Order of two Bloch levels at k = (1/2, 1/2, 0) in a body-centred orthorhombic lattice with space group Imm2

A particle in the infinite continuum has H = −∇² + V, with

V = C₁ + C₂ − 0.5 C₃
C₁ = cos x cos z
C₂ = cos x sin z
C₃ = cos y sin z

The coordinates are the phases bᵢ·r of the conventional cell's reciprocal basis, so ∇² = ∂x² + 1.5∂y² + 0.5∂z², with energies in units of ħ²b₁²/2m. Reciprocal vectors G = (h, j, l) have integer entries with h + j + l even, and |G|² = h² + 1.5j² + 0.5l².

At Bloch vector k = (1/2, 1/2, 0), sector A is even under (x, y, z) → (−x, −y, z). Sector B is odd under (−x, −y, z). Bound their lowest levels, E_A and E_B, and Δ = E_B − E_A.

Bounds are rounded outwards (lower ones down, upper ones up). Percentages and bounds on Δ come from the printed numbers.

Term by term V ≥ −(1×1 + 1×1 + 0.5×1) = −2.5, and subdividing the cell proves V ≥ v = −1.81.

Sector A has symmetrized waves of kinetic energy 0.625, 1.125, 1.125, …, of which twelve are needed.

function | kinetic energy t | mean square
f₁ = cos(x/2 + y/2) | 0.625 | 1/2
f₂ = cos(x/2 − y/2) cos z | 1.125 | 1/4
f₃ = cos(x/2 − y/2) sin z | 1.125 | 1/4
f₄ = cos(3x/2 − y/2) | 2.625 | 1/2
f₅ = cos(x/2 + y/2) cos 2z | 2.625 | 1/4
f₆ = cos(x/2 + y/2) sin 2z | 2.625 | 1/4
f₇ = cos(3x/2 + y/2) cos z | 3.125 | 1/4
f₈ = cos(3x/2 + y/2) sin z | 3.125 | 1/4
f₉ = cos(x/2 + 3y/2) sin z | 4.125 | 1/4
f₁₀ = cos(3x/2 − y/2) cos 2z | 4.625 | 1/4
f₁₁ = cos(3x/2 − y/2) sin 2z | 4.625 | 1/4
f₁₂ = cos(x/2 − 3y/2) sin 2z | 5.625 | 1/4

C₁f₁ = (1/2) f₂ + (1/2) f₇
C₂f₁ = (1/2) f₃ + (1/2) f₈
C₃f₁ = (1/2) f₃ + (1/2) f₉
Vf₁ = 0.5 f₂ + 0.25 f₃ + 0.5 f₇ + 0.5 f₈ − 0.25 f₉
C₁f₂ = (1/4) f₁ + (1/4) f₄ + (1/4) f₅ + (1/4) f₁₀
C₂f₂ = (1/4) f₆ + (1/4) f₁₁
C₃f₂ = (1/4) f₆ + (1/4) f₁₂
Vf₂ = 0.25 f₁ + 0.25 f₄ + 0.25 f₅ + 0.125 f₆ + 0.25 f₁₀ + 0.25 f₁₁ − 0.125 f₁₂

So f₁ has energy θ = 0.625, and squared couplings (after normalization) w₂ = 0.5²/2 = 0.125, w₃ = 0.25²/2 = 0.03125, w₇ = 0.5²/2 = 0.125, w₈ = 0.5²/2 = 0.125 and w₉ = 0.25²/2 = 0.03125. Orthogonal to f₁ and f₂, H ≥ t + v ≥ 1.125 − 1.81 = −0.685. So E = −0.72 is a lower bound if the Schur complement of H − E on f₁ and f₂ is nonnegative. Each other function lowers that by at most the product of its couplings over t + v − E, which leaves 1/2 × [[a, b], [b, c]], with
a = 1.345 − 0.03125/0.035 − 0.25/2.035 − 0.03125/3.035 ≥ 0.318
c = 0.9225 − 0.1015625/1.535 − 0.0625/3.535 − 0.0078125/4.535 ≥ 0.836
b = 0.25
As a > 0 and ac ≥ b², E_A ≥ −0.72. From above, f₁ + u f₂ has energy (0.625 + 0.5 u + 0.5625 u²)/(1 + 0.5 u²), and u = −0.73 gives E_A ≤ 0.45.

Sector B starts at t = 0.625, 1.125, 1.125, …, of which 13 are needed.

function | t | mean square
g₁ = sin(x/2 + y/2) | 0.625 | 1/2
g₂ = sin(x/2 − y/2) sin z | 1.125 | 1/4
g₃ = sin(x/2 − y/2) cos z | 1.125 | 1/4
g₄ = sin(3x/2 − y/2) | 2.625 | 1/2
g₅ = sin(x/2 + y/2) sin 2z | 2.625 | 1/4
g₆ = sin(x/2 + y/2) cos 2z | 2.625 | 1/4
g₇ = sin(3x/2 + y/2) sin z | 3.125 | 1/4
g₈ = sin(3x/2 + y/2) cos z | 3.125 | 1/4
g₉ = sin(x/2 − 3y/2) | 3.625 | 1/2
g₁₀ = sin(x/2 + 3y/2) sin z | 4.125 | 1/4
g₁₁ = sin(3x/2 − y/2) sin 2z | 4.625 | 1/4
g₁₂ = sin(3x/2 − y/2) cos 2z | 4.625 | 1/4
g₁₃ = sin(x/2 − 3y/2) cos 2z | 5.625 | 1/4

C₁g₁ = −(1/2) g₃ + (1/2) g₈
C₂g₁ = −(1/2) g₂ + (1/2) g₇
C₃g₁ = (1/2) g₂ + (1/2) g₁₀
Vg₁ = −0.75 g₂ − 0.5 g₃ + 0.5 g₇ + 0.5 g₈ − 0.25 g₁₀
C₁g₂ = −(1/4) g₅ + (1/4) g₁₁
C₂g₂ = −(1/4) g₁ + (1/4) g₄ + (1/4) g₆ − (1/4) g₁₂
C₃g₂ = (1/4) g₁ − (1/4) g₆ + (1/4) g₉ − (1/4) g₁₃
Vg₂ = −0.375 g₁ + 0.25 g₄ − 0.25 g₅ + 0.375 g₆ − 0.125 g₉ + 0.25 g₁₁ − 0.25 g₁₂ + 0.125 g₁₃

Here θ = 0.625, and w₂ = 0.75²/2 = 0.28125, w₃ = 0.5²/2 = 0.125, w₇ = 0.5²/2 = 0.125, w₈ = 0.5²/2 = 0.125 and w₁₀ = 0.25²/2 = 0.03125. Keeping g₁ and g₂, with E = −0.8 below 1.125 − 1.81:
a = 1.425 − 0.125/0.115 − 0.25/2.115 − 0.03125/3.115 ≥ 0.209
c = 0.9625 − 0.1640625/1.615 − 0.015625/2.615 − 0.0625/3.615 − 0.0078125/4.615 ≥ 0.835
b = −0.375
As a > 0 and ac ≥ b², E_B ≥ −0.8. From above, g₁ + u g₂ has energy (0.625 − 0.75 u + 0.5625 u²)/(1 + 0.5 u²), and u = 0.9 gives E_B ≤ 0.29.

So far −1.25 ≤ Δ ≤ 1.01, which leaves the order open. Now let P project on a sector's n functions of least kinetic energy, listed above or not. Ritz's upper bound ignores the rest. Schur's lower bound keeps the couplings to them, but lowers V to −1.81 among them. Aronszajn's lowers W = V + 1.81 ≥ 0 to WP(PWP)⁻¹PW, and also bounds the second level, which Temple's inequality needs.

sector | n | Ritz (upper) | Schur | Aronszajn | Temple | (upper − best lower)/splitting | time
A | 1 | 0.63 | −0.81 | −0.72 | no bound | 542% | 4 ms
A | 3 | 0.41 | 0.10 | 0.15 | −1.25 | 104% | 3 ms
A | 8 | 0.306 | 0.278 | 0.279 | 0.200 | 11% | 3 ms
A | 18 | 0.2907 | 0.2874 | 0.2875 | 0.2682 | 1.3% | 5 ms
A | 41 | 0.288309 | 0.288271 | 0.288272 | 0.287798 | 0.015% | 8 ms
A | 93 | 0.28827718 | 0.28827713 | 0.28827713 | 0.28827629 | 2.0×10⁻⁵% | 22 ms
B | 1 | 0.63 | −0.97 | −0.76 | no bound | 558% | 5 ms
B | 3 | 0.20 | −0.13 | −0.06 | −0.90 | 104% | 5 ms
B | 8 | 0.064 | 0.027 | 0.029 | −0.054 | 14% | 5 ms
B | 18 | 0.0422 | 0.0383 | 0.0386 | 0.0199 | 1.4% | 6 ms
B | 41 | 0.039265 | 0.039204 | 0.039205 | 0.038617 | 0.024% | 10 ms
B | 93 | 0.03921224 | 0.03921218 | 0.03921218 | 0.03921116 | 2.4×10⁻⁵% | 22 ms

Hence −0.24906500 ≤ Δ ≤ −0.24906489, and B is lower. Among all the levels at this k (uncertified), E_A is band 2 and E_B is band 1.

First-order perturbation theory gives Δ = 0, missing the splitting. Second order gives 0.625 − 0.15625/0.5 − 0.25/2.5 − 0.03125/3.5 ≈ 0.204 for A, which is provably too low, by about 34% of |Δ|. For B it gives 0.625 − 0.40625/0.5 − 0.25/2.5 − 0.03125/3.5 ≈ −0.296, which is provably too low, by about 135% of |Δ|.

Against E_B ≈ 0.0392, at n = 8 the Ritz value, 0.0632, is 0.0240 too high and the Schur bound, 0.0272, is 0.0120 too low. The omitted part of the state has mean kinetic energy 4.6 and mean potential −0.6 (uncertified), where the bound assumes −1.81. Giving every omitted function the least of their kinetic energies, 3.625, makes the Schur bound 0.0067, which multiplies its error by 2.7. Using the floor −2.5 instead makes the Schur bound 0.0141, which multiplies its error by 2.1.